Landau levels with both Rashba and Dresselhaus coupling

An electron in the continuum plane has H = ½π² + 0.6(σ_xπ_y − σ_yπ_x) + 0.1(σ_xπ_x − σ_yπ_y) − 0.2σ_z, with π = p + (−y, x) for a field B = 2, Pauli matrices σ and ħ = m = e = 1. With n the Landau index, the parity (−1)ⁿσ_z is conserved. Enclose E, the lowest Landau level of parity +1.

Bounds, including intermediate ones, are rounded outwards (lower ones down, upper ones up). Relative gaps and percentages come from the printed numbers.

The state (n, σ_z) has energy 2(n + ½) − 0.2σ_z. The Rashba term joins (n, ↑) to (n + 1, ↓), with the squared element 2·2·0.6²(n + 1) = 1.44(n + 1). The Dresselhaus term joins (n, ↓) to (n + 1, ↑), with 0.04(n + 1). The sector is a chain with energies aᵢ and bonds bᵢ from i to i + 1:
i | n, spin | aᵢ | bᵢ²
0 | 0, ↑ | 0.8 | 1.44
1 | 1, ↓ | 3.2 | 0.08
2 | 2, ↑ | 4.8 | 4.32
3 | 3, ↓ | 7.2 | 0.16
4 | 4, ↑ | 8.8 | 7.2
5 | 5, ↓ | 11.2 | 0.24
6 | 6, ↑ | 12.8 | 10.08

Completing the square on the lowering operator leaves 1 − 0.2 − 0.72 = 0.08 for ↑ and 1 + 0.2 − 0.02 = 1.18 for ↓, so H ≥ 0.08.

Cutting the chain gives upper bounds. For lower bounds, Cauchy–Schwarz trades each bond b of the tail for shifts −w and −b²/w of its two sites. If the tail then stays above ε, there are at most as many levels below ε as negative pivots dᵢ = aᵢ − ε − bᵢ²/dᵢ₊₁.

Keep 3 sites, with w alternating between 0.72 and 0.021 from b₂ on. Site 3 becomes 7.2 − 0.021 − 4.32/0.72 ≥ 1.17900, and site 4 becomes 8.8 − 0.72 − 0.16/0.021 ≥ 0.46095. Every two sites these rise by 0 and 0.19. At ε = 0.29982:
  d₂ = 4.50018 − 0.72 ≈ 3.7802
  d₁ = 2.90018 − 0.08/3.7802 ≈ 2.879017
  d₀ = 0.50018 − 1.44/2.879017 ≈ 0.0000093
With no negative pivots, E ≥ 0.29982. The plain cut at ε = 0.30033 has
  d₂ = 4.49967
  d₁ = 2.89967 − 0.08/4.4997 ≈ 2.881891
  d₀ = 0.49967 − 1.44/2.881891 ≈ −0.0000019
With one negative pivot, E ≤ 0.30033.

Keep 5 sites, with w alternating between 0.72 and 0.021 from b₄ on. Site 5 becomes 11.2 − 0.021 − 7.2/0.72 ≥ 1.17900000, and site 6 becomes 12.8 − 0.72 − 0.24/0.021 ≥ 0.65142857. Every two sites these rise by 0 and 0.19. At ε = 0.29990229:
  d₄ = 8.50009771 − 0.72 ≈ 7.78
  d₃ = 6.90009771 − 0.16/7.78 ≈ 6.87953
  d₂ = 4.50009771 − 4.32/6.87953 ≈ 3.872148
  d₁ = 2.90009771 − 0.08/3.872148 ≈ 2.879437343
  d₀ = 0.50009771 − 1.44/2.879437343 ≈ 0.0000000074
With no negative pivots, E ≥ 0.29990229. The plain cut at ε = 0.29990243 has
  d₄ = 8.50009757
  d₃ = 6.90009757 − 0.16/8.500098 ≈ 6.88127426
  d₂ = 4.50009757 − 4.32/6.88127426 ≈ 3.87230687
  d₁ = 2.90009757 − 0.08/3.87230687 ≈ 2.8794380503
  d₀ = 0.50009757 − 1.44/2.8794380503 ≈ −0.0000000098
With one negative pivot, E ≤ 0.29990243.

In exact arithmetic, with gaps relative to the cyclotron energy 2:
sites | first w | lower | upper | relative gap | seconds
1 | 0.72 | 0.07 | 0.81 | 0.37 | 0.03
2 | 0.022 | 0.2997 | 0.3030 | 0.0017 | 0.03
3 | 0.72 | 0.29982 | 0.30033 | 2.6e-4 | 0.04
4 | 0.021 | 0.2999022 | 0.2999038 | 8.0e-7 | 0.04
5 | 0.72 | 0.29990229 | 0.29990243 | 7.0e-8 | 0.03

The eigenstate's weights on sites 0 to 4 are about 0.8513, 0.1478, 7.9e-4, 7.2e-5 and 1.9e-7 (uncertified). They give ⟨σ_z⟩ ≈ 0.704. Second-order perturbation theory from site 0 gives 0.8 − 1.44/2.4 ≈ 0.2000, which is below the best lower bound by 5.0% of 2.

The first three levels of each parity:
parity | level | lower | upper
+1 | 1 | 0.29990 | 0.29991
+1 | 2 | 3.41240 | 3.41241
+1 | 3 | 3.87407 | 3.87408
−1 | 1 | 1.15682 | 1.15683
−1 | 2 | 1.95668 | 1.95669
−1 | 3 | 5.22945 | 5.22946
The ground level has parity +1, and the first gap lies between 0.85691 and 0.85693, against 0.4 without spin–orbit coupling.